One electron on the bare nuclei of C₃H₄F₂O (SMILES CC(=O)C(F)F)

The 10 nuclei of C₃H₄F₂O are fixed by this idealized Z-matrix, in bohr and degrees:
C1
C2 C1 2.85
O3 C2 2.35 C1 121
C4 C2 2.85 C1 116 O3 180
F5 C4 2.55 C2 112 C1 −60
F6 C4 2.55 C2 112 C1 60
H7 C1 2.05 C2 110 O3 −120
H8 C1 2.05 C2 110 O3 0
H9 C1 2.05 C2 110 O3 120
H10 C4 2.05 C2 110 C1 180
One nonrelativistic electron in ℝ³ has H = −½Δ − Σ Zᵢ/rᵢ in atomic units. We enclose the deepest levels of this ion, C₃H₄F₂O⁴⁷⁺.

Bounds are rounded outwards (lower ones down, upper ones up). Percentages come from the printed numbers.

Near a nucleus Z, the other 9 attract by Φ + U₁ + U₂ + …, where the multipole Uₗ has the angular mean square (Mₗrˡ)²/(2l+1), so M₁ is the field. Its 1s level should be near e = −Z²/2 − Φ. Distances are shown rounded, but all sums use them unrounded.
C1: Φ = 6/2.85 + 8/4.53 + 6/4.83 + 2×9/5.63 + 3×1/2.05 + 1/6.57 ≈ 9.927, so e ≈ −27.927. The fields, 0.74 from C2, 0.39 from O3, 0.28 from F5, 0.28 from F6 and 5 more, combine to M₁ = 1.48; M₂ = 0.261 and M₃ = 0.201.
C2: Φ = 2×6/2.85 + 8/2.35 + 2×9/4.48 + 4×1/4.04 ≈ 12.623, so e ≈ −30.623. The fields, 1.4 from O3, 0.74 from C1, 0.74 from C4, 0.45 from F5 and 5 more, combine to M₁ = 0.420; M₂ = 0.722 and M₃ = 0.381.
O3: Φ = 6/4.53 + 6/2.35 + 6/4.58 + 2×9/6.32 + 2×1/5.86 + 1/4.76 + 1/4.83 ≈ 8.793, so e ≈ −40.793. The fields, 1.1 from C2, 0.29 from C1, 0.29 from C4, 0.23 from F5 and 5 more, combine to M₁ = 2.06; M₂ = 0.586 and M₃ = 0.207.
C4: Φ = 6/4.83 + 6/2.85 + 8/4.58 + 2×9/2.55 + 2×1/5.33 + 1/6.57 + 1/2.05 ≈ 13.169, so e ≈ −31.169. The fields, 1.4 from F5, 1.4 from F6, 0.74 from C2, 0.38 from O3 and 5 more, combine to M₁ = 1.12; M₂ = 0.388 and M₃ = 0.449.
F5 and F6: Φ = 6/5.63 + 6/4.48 + 8/6.32 + 6/2.55 + 9/4.10 + 1/5.13 + 1/7.47 + 1/6.32 + 1/3.73 ≈ 8.977, so e ≈ −49.477. The fields at F5, 0.92 from C4, 0.54 from F6, 0.30 from C2, 0.20 from O3 and 5 more, combine to M₁ = 1.99; M₂ = 0.483 and M₃ = 0.147.

Cutting space into disjoint balls and their exterior, with Neumann conditions, lowers every level. For a nucleus alone in a ball of radius d, the slopes of hydrogen's regular s and p solutions at Zd give floors, in units of Z²: F (d = 1.1) has its first two levels above −0.501×81 and −0.142×81; O (d = 1) has its first two levels above −0.501×64 and −0.159×64; C (d = 0.8) has its first two levels above −0.509×36 and −0.193×36; H (d = 0.6) has no level under −2.557. In C4's ball the others attract by at most Σ Z/(distance − 0.8) ≈ 6/4.03 + 6/2.05 + 8/3.78 + 2×9/1.75 + 2×1/4.53 + 1/5.77 + 1/1.25, which rounds up to 18.3. The exterior's potential is harmonic, so it is lowest on some ball's surface. For each ball, here are that attraction, the floors under its first two levels, and the floor under the potential on its surface.
ball | others | first | second | surface
C1 | 12.9 | −31.3 | −19.9 | −20.4
C2 | 17.2 | −35.6 | −24.2 | −24.7
O3 | 12.2 | −44.3 | −22.4 | −20.2
C4 | 18.3 | −36.7 | −25.3 | −25.8
F5, F6 | 12.8 | −53.4 | −24.4 | −21.0
H10 (the worst H) | 15.0 | −17.6 | – | −16.7
So at most 6 levels lie under ρ = −25.8, set by C4's surface, and the ground energy is at least −53.4, against −1152 for the united atom.

With that count, Temple's lower bound lies about σ²/(−25.8 − e) under the energy of a trial function with variance σ². A plain 1s has σ² ≈ M₁²/Z² + 9M₂²/2Z⁴ + 45M₃²/Z⁶. The factor 1 + Σ Uₗ(1/(lZ²) + r/((l+1)Z)), over l ≤ L, cancels those multipoles and gains about 9M₁²/4Z⁴ + 15M₂²/2Z⁶ + 525M₃²/8Z⁸.
C1: σ² ≈ 1.48²/36 + 0.261²/288 + 0.201²/1037 ≈ 0.061, and with every remainder bounded it is at most 0.062, costing 0.062/2.13 = 0.029. Polarizing gains 0.0038 + 1.1×10⁻⁵ + 1.6×10⁻⁶, and leaves σ² ≤ 0.00066, 0.00020, 0.00015 for L = 1, 2, 3.
C2: σ² ≈ 0.420²/36 + 0.722²/288 + 0.381²/1037 ≈ 0.0068, and with every remainder bounded it is at most 0.0071, costing 0.0071/4.82 = 0.0015. Polarizing gains 0.00031 + 8.4×10⁻⁵ + 5.7×10⁻⁶, and leaves σ² ≤ 0.0021, 0.00019, 1.9×10⁻⁵ for L = 1, 2, 3.
O3: σ² ≈ 2.06²/64 + 0.586²/910 + 0.207²/5825 ≈ 0.067, and with every remainder bounded it is at most 0.068, costing 0.068/15.0 = 0.0045. Polarizing gains 0.0023 + 9.8×10⁻⁶ + 1.7×10⁻⁷, and leaves σ² ≤ 0.00060, 5.6×10⁻⁵, 4.4×10⁻⁵ for L = 1, 2, 3.
C4: σ² ≈ 1.12²/36 + 0.388²/288 + 0.449²/1037 ≈ 0.036, and with every remainder bounded it is at most 0.036, costing 0.036/5.37 = 0.0067. Polarizing gains 0.0022 + 2.4×10⁻⁵ + 7.9×10⁻⁶, and leaves σ² ≤ 0.00072, 0.00032, 7.3×10⁻⁵ for L = 1, 2, 3.
F5 and F6: σ² ≈ 1.99²/81 + 0.483²/1458 + 0.147²/11810 ≈ 0.049, and with every remainder bounded it is at most 0.049, costing 0.049/23.7 = 0.0021. Polarizing gains 0.0014 + 3.3×10⁻⁶ + 3.3×10⁻⁸, and leaves σ² ≤ 0.00024, 1.7×10⁻⁵, 1.4×10⁻⁵ for L = 1, 2, 3.

Lehmann's method treats the 6 functions together: if (H−λ)(H−ρ) is negative on the span of m of them, m levels lie between λ and ρ. Terms between sites are bounded by Cauchy–Schwarz. This and Ritz's upper bounds take 0.7 s of interval arithmetic. The table has each level's enclosure without polarization, its widths before rounding as L grows, and the best enclosure.
level | near | L=0 | widths at L=1, 2, 3 | best | width/Φ
1 | F5/F6 | [−49.4789, −49.4767] | 1×10⁻⁵, 6×10⁻⁷, 5×10⁻⁷ | [−49.4781165, −49.4781159] | 7×10⁻⁶%
2 | F5/F6 | [−49.4789, −49.4767] | 1×10⁻⁵, 6×10⁻⁷, 5×10⁻⁷ | [−49.4781165, −49.4781159] | 7×10⁻⁶%
3 | O3 | [−40.7973, −40.7927] | 4×10⁻⁵, 3×10⁻⁶, 3×10⁻⁶ | [−40.795145, −40.795142] | 3×10⁻⁵%
4 | C4 | [−31.1757, −31.1689] | 0.0001, 6×10⁻⁵, 1×10⁻⁵ | [−31.17113, −31.17111] | 0.0002%
5 | C2 | [−30.6243, −30.6227] | 0.0004, 4×10⁻⁵, 5×10⁻⁶ | [−30.623192, −30.623185] | 6×10⁻⁵%
6 | C1 | [−27.956, −27.926] | 0.0003, 9×10⁻⁵, 6×10⁻⁵ | [−27.93081, −27.93074] | 0.0007%

F5 and F6, 4.10 apart, have an element of H − e of at most 2×10⁻⁹ between their functions. Levels 1 and 2 aren't resolved, and differ by at most 6.0×10⁻⁷. The C levels spread over at least 3.24, from C4 up to C1. To more digits C1's e is in [−27.9269165, −27.9269164], so level 6 lies between 0.00382 and 0.00390 below it. The balls' −53.4 was 7.9% too low.